Barta and Temple with polynomials for a Coulomb-plus-linear potential in a disc

(a) A particle in the unit disc, with ψ = 0 on the boundary, has H = −∇² + V with V = 3/r − 4r (ħ²/2m = 1). E₀ is its lowest energy with angular momentum ℓ = 1. Enclose E₀.
(b) As in (a), with V = 3/r − 20r.
(c) As in (a), with V = 3/r − 30r.

Bounds are rounded outwards (lower ones down, upper ones up), the second level without V is rounded down, and energy variances are rounded up. Gaps and percentages come from the rounded numbers as printed.

(a) Writing ψ = re^(iθ)f(r) makes f a radial function in 4 dimensions, with ∇²f = f″ + 3f′/r and weight r³.

If f > 0 inside, Barta's inequality gives E₀ ≥ inf U, where U = Hf/f.

For f = (1 − r)(1 + r) = 1 − r², Hf = 3/r + 8 − 7r + 4r³, and
  r(1 − r)(1 + r)(U − 73/5) = 3 − 33r/5 − 7r² + 73r³/5 + 4r⁴ = (r − 1/2)²(51/8 + 93r/5 + 4r²) + (169/40)(r − 15/26)² ≥ 0
so E₀ ≥ 73/5 = 14.6.

For f = (1 − r)(1 + 2r − 5r²/3) = 1 + r − 11r²/3 + 5r³/3, Hf = 97/3 − 40r + r² + 44r³/3 − 20r⁴/3, and
  (1 − r)(3 + 6r − 5r²)(U − 17) = 46 − 171r + 190r² − 41r³ − 20r⁴ = (r − 3/5)²[(1 − r)(85 + 20r) + 855/44] + (3249/220)(r − 43/57)² ≥ 0
so E₀ ≥ 17.

Without V the second level of this sector is j² > 49, with j the second zero of the Bessel function of order 1. As
  r(V + 1) = 3 + r − 4r² = (1 − r)(3 + 4r) ≥ 0
H's second level is E₁ ≥ 49 − 1 = 48 = ρ. If E₁ ≥ ρ, then (H − E₀)(H − ρ) ≥ 0, so a state of mean energy η < ρ and variance σ² gives Temple's bounds η − σ²/(ρ − η) ≤ E₀ ≤ η.

For f = 1 + 5r/2 − 13r²/2 + 3r³, (H − 18)f = −9/(2r) + 83/2 − 227r/2 + 116r² − 28r³ − 12r⁴. Averaging over the normalized measure, ⟨rⁿ⟩ = 4/(n + 4). Then
  ‖f‖² = ⟨1 + 5r − 27r²/4 − 53r³/2 + 229r⁴/4 − 39r⁵ + 9r⁶⟩ = 1 + 4 − 9/2 − 106/7 + 229/8 − 52/3 + 18/5 = 209/840
  (f, (H − 18)f) = ⟨−9/(2r) + 121/4 + 39r/2 − 451r² + 4497r³/4 − 2353r⁴/2 + 500r⁵ − 6r⁶ − 36r⁷⟩ = −6 + 121/4 + 78/5 − 902/3 + 4497/7 − 2353/4 + 2000/9 − 12/5 − 144/11 = 323/3465
  ‖(H − 18)f‖² = ⟨81/(4r²) − 747/(2r) + 10975/4 − 20929r/2 + 91049r²/4 − 28548r³ + 18816r⁴ − 3772r⁵ − 2000r⁶ + 672r⁷ + 144r⁸⟩ = 81/2 − 498 + 10975/4 − 41858/5 + 91049/6 − 114192/7 + 9408 − 15088/9 − 800 + 2688/11 + 48 = 3599/13860
so η = 18 + (323/3465)/(209/840) = 6670/363 and σ² = (3599/13860)/(209/840) − (136/363)² < 0.904. Thus E₀ ≥ 6670/363 − 0.904/(48 − 6670/363) > 18.344.

So 18.344 ≤ E₀ ≤ 18.375, a gap of 0.21% of the kinetic energy (14.9). Numerically (uncertified) E₀ ≈ 18.3692. On the same scale the lower bounds 14.600, 17.000 and 18.344 miss it by 25%, 9.2% and 0.17%, and the upper by 0.039%.

(b) For f = (1 − r)(1 + 2r) = 1 + r − 2r², Hf = 19 − 26r − 20r² + 40r³, and
  (1 − r)(1 + 2r)(U − 16/3) = 41/3 − 94r/3 − 28r²/3 + 40r³ = (r − 3/5)²(113/3 + 40r) + (r − 4/15)² + 8/225 ≥ 0
so E₀ ≥ 16/3 > 5.33.

As
  r(V + 17) = 3 + 17r − 20r² = (1 − r)(3 + 20r) ≥ 0
H's second level is E₁ ≥ 49 − 17 = 32 = ρ.

For f = 1 − r, (H − 10)f = 6/r − 13 − 10r + 20r². Averaging over the normalized measure, ⟨rⁿ⟩ = 4/(n + 4). Then
  ‖f‖² = ⟨1 − 2r + r²⟩ = 1 − 8/5 + 2/3 = 1/15
  (f, (H − 10)f) = ⟨6/r − 19 + 3r + 30r² − 20r³⟩ = 8 − 19 + 12/5 + 20 − 80/7 = −1/35
  ‖(H − 10)f‖² = ⟨36/r² − 156/r + 49 + 500r − 420r² − 400r³ + 400r⁴⟩ = 72 − 208 + 49 + 400 − 280 − 1600/7 + 200 = 31/7
so η = 10 + (−1/35)/(1/15) = 67/7 and σ² = (31/7)/(1/15) − (3/7)² = 3246/49. Thus E₀ ≥ 67/7 − (3246/49)/(32 − 67/7) = 1039/157 > 6.61.

So 6.61 ≤ E₀ ≤ 9.58, a gap of 19% of the kinetic energy (15.5). Numerically (uncertified) E₀ ≈ 8.920. On the same scale the lower bounds 5.33 and 6.61 miss it by 23% and 15%, and the upper by 4.3%.

(c) For f = (1 − r)(1 + 2r) = 1 + r − 2r², Hf = 19 − 36r − 30r² + 60r³, and
  (1 − r)(1 + 2r)(U + 4/5) = 99/5 − 176r/5 − 158r²/5 + 60r³ = (r − 2/3)²(82/5 + 60r) + 32(r − 5/8)² + 1/90 ≥ 0
so E₀ ≥ −4/5 = −0.8.

As
  r(V + 27) = 3 + 27r − 30r² = (1 − r)(3 + 30r) ≥ 0
H's second level is E₁ ≥ 49 − 27 = 22 = ρ.

For f = 1 − r, (H − 4)f = 6/r − 7 − 26r + 30r². Averaging over the normalized measure, ⟨rⁿ⟩ = 4/(n + 4). Then
  ‖f‖² = ⟨1 − 2r + r²⟩ = 1 − 8/5 + 2/3 = 1/15
  (f, (H − 4)f) = ⟨6/r − 13 − 19r + 56r² − 30r³⟩ = 8 − 13 − 76/5 + 112/3 − 120/7 = −1/105
  ‖(H − 4)f‖² = ⟨36/r² − 84/r − 263 + 724r + 256r² − 1560r³ + 900r⁴⟩ = 72 − 112 − 263 + 2896/5 + 512/3 − 6240/7 + 450 = 571/105
so η = 4 + (−1/105)/(1/15) = 27/7 and σ² = (571/105)/(1/15) − (1/7)² = 3996/49. Thus E₀ ≥ 27/7 − (3996/49)/(22 − 27/7) = −81/127 > −0.7.

So −0.7 ≤ E₀ ≤ 3.9, a gap of 29% of the kinetic energy (15.9). Numerically (uncertified) E₀ ≈ 2.84. On the same scale the lower bounds −0.8 and −0.7 miss it by 23% and 22%, and the upper by 6.7%.